Stability against breakup of p e⁺ p̄ e⁻

Four point charges move in continuous three-dimensional space, with H = Σ pᵢ²/2mᵢ + Σᵢ<ⱼ qᵢqⱼ/rᵢⱼ and ħ = 1. Particles 1 to 4 are p, p̄, e⁺, e⁻, with charges +1, −1, +1, −1 and masses 1836.15, 1836.15, 1, 1 in electron masses, so that energies are in hartree. Only Coulomb forces act, and nothing decays. E is the bottom of the spectrum, at zero total momentum. Labels such as 12 name groups of particles. Is there a bound state, and by how much?

All bounds are rounded outwards (lower ones down, upper ones up). Percentages come from the printed numbers and, except the first trial function's, are rounded down.

By the HVZ theorem the continuum starts at the lowest breakup into two fragments. A trial energy proves binding only against lower bounds on those. A fragment with no attraction counts as 0, and a pair with attraction −g/r and ν = 1/mᵢ + 1/mⱼ has −g²/(2ν). Triples are bounded below by a verified local energy (Barta) or by their pairs. Upper bounds come from Gaussians or from their own breakups. Rounded outwards:
12 (p p̄): g = 1, ν = 1/1836.15 + 1/1836.15, energy −459.0375
14 (p e⁻), 23: g = 1, ν = 1/1836.15 + 1, energy [−0.4998, −0.4997]
34 (e⁺ e⁻): g = 1, ν = 2, energy −0.25
123 (p p̄ e⁺), 124: [−459.6369, −459.0375], not shown to be below its pair 12
134 (p e⁺ e⁻), 234: [−0.5005, −0.4997], not shown to be below its pair 14

The breakups, up to symmetry, are:
fragments | their charges | energy
12 + 34 | 0, 0 | −459.2875
123 + 4 | +1, −1 | [−459.6369, −459.0375]
14 + 23 | 0, 0 | [−0.9996, −0.9994]
134 + 2 | +1, −1 | [−0.5005, −0.4997]
13 + 24 | +2, −2 | 0
The threshold is in [−459.6369, −459.2875]. If the lowest breakup has oppositely charged fragments, their 1/r tail binds them. So it's enough to get below the breakups whose fragments aren't oppositely charged, which lie at or above −459.2875 (12 + 34).

A first trial function is exp(−Σ aᵢⱼrᵢⱼ²), with a₁₂ = 240000, a₁₄ = a₂₃ = 0.0019, a₃₄ = 0.070 and the rest zero. Its kinetic energy is (3/2)Σaν ≈ (3/2)(240000 × 0.001089 + 2 × 0.0019 × 1.001 + 0.070 × 2) ≈ 392. Each ⟨1/r⟩ is √(8/(πΩ)), where Ω is the pair's resistance in a network of conductances aᵢⱼ: Ω₁₂ = 4.167×10⁻⁶, Ω₁₃ = Ω₂₄ = 266.7, Ω₁₄ = Ω₂₃ = 266.7, Ω₃₄ = 14.09. The potential energy is −781.7 + 2 × 0.09771 − 2 × 0.09771 − 0.4251 ≈ −782. The total, about −390, is 15% short of −459.6369.

Sums of such Gaussians, symmetrized and with every aᵢⱼ locally optimized as a random search adds terms, under a growing cap on their widths, give in ball arithmetic the upper bounds U. Margins are relative, and rounded down.
Gaussians | U | margin below −459.6369 | below −459.2875 (no proof) | seconds
1 | −389.85 | −15.2% | −15.2% | 0.07
3 | −456.47 | −0.690% | −0.614% | 0.3
8 | −459.24 | −0.0864% | −0.0104% | 0.7
20 | −459.2809 | −0.0775% | −0.00144% | 1.6
60 | −459.2870 | −0.0762% | −1.09×10⁻⁴% | 3.3
200 | −459.2870 | −0.0762% | −1.09×10⁻⁴% | 9.6
With one Gaussian, this search's gain over the function above is lost in the rounding.

The best U stays 5.0×10⁻⁴ above the fragments' upper bound, with ⟨r₁₃⟩ = 34 in the last trial state. So no binding is found, though these bounds don't exclude it. A separate splitting of H into triples gives E ≥ −460.2, so the binding energy is at most 0.913.